Temple and Schur bounds for Ni₄ as a cubane

All 4 sites are Ni²⁺ (s = 1). H = Σ J Sᵢ·Sⱼ over 6 bonds (model values, cm⁻¹):
J = 25 on 2–4
J = 22 on 1–2
J = 20 on 1–3, 2–3, 3–4
J = 15 on 1–4
Bound E(S), the lowest energy of total spin S, and find the ground state's spin.

Bounds are rounded outwards (lower ones down, upper ones up), and the terms of Schur's sum are rounded up. Errors and differences come from the printed numbers.

With S(…) summing spins, H is H₀ = 15 S₁·S₄ + 22 S(1,4)·S₂ + 20 S(1,2,4)·S₃ plus V = 3 S₂·S₄. If S(1,4) and S(1,2,4) have spins a and b, H₀ has Kambe's levels ε = −3.5 a(a+1) + b(b+1) + 10 S(S+1) − 72. Also 3 S₂·S₄ ≥ −3×1×(1 + 1) = −6.

By Weyl, a sector's nth level is at least its nth ε − 6; ρ is this bound for n = 2. Its first Kambe state has ⟨H⟩ = η ≥ E, where each bond of V adds J × projection factors × the dot product of the groups it joins. V's squared elements w to other states follow from 6j symbols, and only nonzero ones are listed. Temple gives E ≥ η − Σw/(ρ − η) if η < ρ. The Schur complement gives E ≥ L if L < ρ and Σ w/(ε − 6 − L) ≤ η − L.

S = 0, 3 multiplets: (a, b) = (2, 1) at ε = −91, (1, 1) at −77, (0, 1) at −70.
  η = −91 + 3×(1/2)×(−3) = −95.5, and ρ = −83.
  To (1, 1) at −77: w = 3²×5/12 = 3.75
  Temple: E ≥ −95.5 − 3.75/12.5 ≥ −95.800.
  Schur: L = −95.794 works, as 3.75/12.794 ≤ 0.2932 ≤ 0.294.

S = 1, 6 multiplets: (a, b) = (2, 1) at ε = −71, (2, 2) at −67, (1, 0) at −59, (1, 1) at −57, …
  η = −71 + 3×(1/2)×(−3) = −75.5, and ρ = −73.
  To (1, 1) at −57: w = 3²×5/12 = 3.75
  Temple: E ≥ −75.5 − 3.75/2.5 ≥ −77.000.
  Schur: L = −75.794 works, as 3.75/12.794 ≤ 0.2932 ≤ 0.294.

Diagonalization certifies −95.7238 ≤ E(0) ≤ −95.7237. Errors from that upper end, relative to η − E ≈ −95.5 + 95.7237 = 0.2237, with Schur and Ritz keeping the lowest Kambe states exactly:
  Weyl: ≥ −97 (571%)
  Temple: ≥ −95.800 (34%)
  1 state: ≥ −95.794 (31%), ≤ −95.5 (100%)
  2 states: ≥ −95.7257 (0.89%), ≤ −95.7177 (2.7%)
Second-order perturbation theory, −95.5 − 3.75/14 ≈ −95.768, is too low by 20% of η − E.

For other spins Weyl gives E(2) ≥ −37 from (2, 1), E(3) ≥ 27 from (2, 2), E(4) ≥ 113 from (2, 3). So S = 0 is lowest, by between −75.794 + 95.7237 = 19.9297 and −75.5 + 95.7238 = 20.2238 cm⁻¹.